Order of two Bloch levels at k = (0, 1) in a centred rectangular lattice with plane group c2mm

A particle in the infinite continuum has H = −∇² + V, with

V = −0.5 C₁
C₁ = cos x cos y

The coordinates are the phases bᵢ·r of the conventional cell's reciprocal basis, so ∇² = ∂x² + 0.5∂y², with energies in units of ħ²b₁²/2m. Reciprocal vectors G = (h, j) have integer entries with h + j even, and |G|² = h² + 0.5j².

At Bloch vector k = (0, 1), sector A is even under (x, y) → (−x, y), and odd under (x, −y). Sector B is even under (−x, y) and (x, −y). Bound their lowest levels, E_A and E_B, and Δ = E_B − E_A.

Bounds are rounded outwards (lower ones down, upper ones up). Percentages and bounds on Δ come from the printed numbers.

Term by term, V ≥ v = −(0.5×1) = −0.5.

Sector A has symmetrized waves of kinetic energy 0.5, 3, 4.5, …, of which five are needed.

function | kinetic energy t | mean square
f₁ = sin y | 0.5 | 1/2
f₂ = cos x sin 2y | 3 | 1/4
f₃ = cos 2x sin y | 4.5 | 1/4
f₄ = sin 3y | 4.5 | 1/2
f₅ = cos 2x sin 3y | 8.5 | 1/4

C₁f₁ = (1/2) f₂
Vf₁ = −0.25 f₂
C₁f₂ = (1/4) f₁ + (1/4) f₃ + (1/4) f₄ + (1/4) f₅
Vf₂ = −0.125 f₁ − 0.125 f₃ − 0.125 f₄ − 0.125 f₅

So f₁ has energy θ = 0.5, and squared couplings (after normalization) w₂ = 0.25²/2 = 0.03125. Orthogonal to f₁ and f₂, H ≥ t + v ≥ 4.5 − 0.5 = 4. So E = 0.4874 is a lower bound if the Schur complement of H − E on f₁ and f₂ is nonnegative. Each other function lowers that by at most the product of its couplings over t + v − E, which leaves 1/2 × [[a, b], [b, c]], with
a = 0.0126
c = 1.2563 − 0.0234375/3.5126 − 0.0078125/7.5126 ≥ 1.24858
b = −0.125
As a > 0 and ac ≥ b², E_A ≥ 0.4874. From above, f₁ + u f₂ has energy (0.5 − 0.25 u + 1.5 u²)/(1 + 0.5 u²), and u = 0.1 gives E_A ≤ 0.4876.

Sector B starts at t = 0.5, 1, 3, …, of which four are needed.

function | t | mean square
g₁ = cos y | 0.5 | 1/2
g₂ = cos x | 1 | 1/2
g₃ = cos x cos 2y | 3 | 1/4
g₄ = cos 2x cos y | 4.5 | 1/4

C₁g₁ = (1/2) g₂ + (1/2) g₃
Vg₁ = −0.25 g₂ − 0.25 g₃
C₁g₂ = (1/2) g₁ + (1/2) g₄
Vg₂ = −0.25 g₁ − 0.25 g₄

Here θ = 0.5, and w₂ = 0.25² = 0.0625 and w₃ = 0.25²/2 = 0.03125. Keeping g₁ and g₂, with E = 0.382 below 3 − 0.5:
a = 0.118 − 0.03125/2.118 ≥ 0.1032
c = 0.618 − 0.03125/3.618 ≥ 0.6093
b = −0.25
As a > 0 and ac ≥ b², E_B ≥ 0.382. From above, g₁ + u g₂ has energy (0.5 − 0.5 u + u²)/(1 + u²), and u = 0.41 gives E_B ≤ 0.397.

So far −0.1056 ≤ Δ ≤ −0.0904, which already puts B lower. Now let P project on a sector's n functions of least kinetic energy, listed above or not. Ritz's upper bound ignores the rest. Schur's lower bound keeps the couplings to them, but lowers V to −0.5 among them. Aronszajn's lowers W = V + 0.5 ≥ 0 to WP(PWP)⁻¹PW, and also bounds the second level, which Temple's inequality needs.

sector | n | Ritz (upper) | Schur | Aronszajn | Temple | (upper − best lower)/splitting | time
A | 1 | 0.500 | 0.484 | 0.484 | 0.484 | 16% | 3 ms
A | 4 | 0.487505 | 0.487493 | 0.487493 | 0.487472 | 0.012% | 3 ms
A | 10 | 0.48749430 | 0.48749429 | 0.48749429 | 0.48749428 | 9.7×10⁻⁶% | 3 ms
B | 1 | 0.50 | 0.24 | 0.30 | 0.18 | 195% | 3 ms
B | 3 | 0.3863 | 0.3846 | 0.3846 | 0.3781 | 1.7% | 3 ms
B | 8 | 0.38481959 | 0.38481901 | 0.38481901 | 0.38481138 | 0.00056% | 3 ms

Hence −0.10267529 ≤ Δ ≤ −0.10267470, and B is lower. Among all the levels at this k (uncertified), E_A is band 2 and E_B is band 1.

First-order perturbation theory gives Δ = 0, missing the splitting. Second order gives 0.5 − 0.03125/2.5 ≈ 0.487500 for A, which is provably too high, by about 0.0056% of |Δ|. For B it gives 0.5 − 0.0625/0.5 − 0.03125/2.5 ≈ 0.362500, which is provably too low, by about 22% of |Δ|.

Against E_B ≈ 0.384819, at n = 3 the Ritz value, 0.386217, is 0.001398 too high and the Schur bound, 0.384626, is 0.000193 too low. The omitted part of the state has mean kinetic energy 4.51 and mean potential −0.01 (uncertified), where the bound assumes −0.5. Giving every omitted function the least of their kinetic energies, 4.5, makes the Schur bound 0.384616, which multiplies its error by 1.1.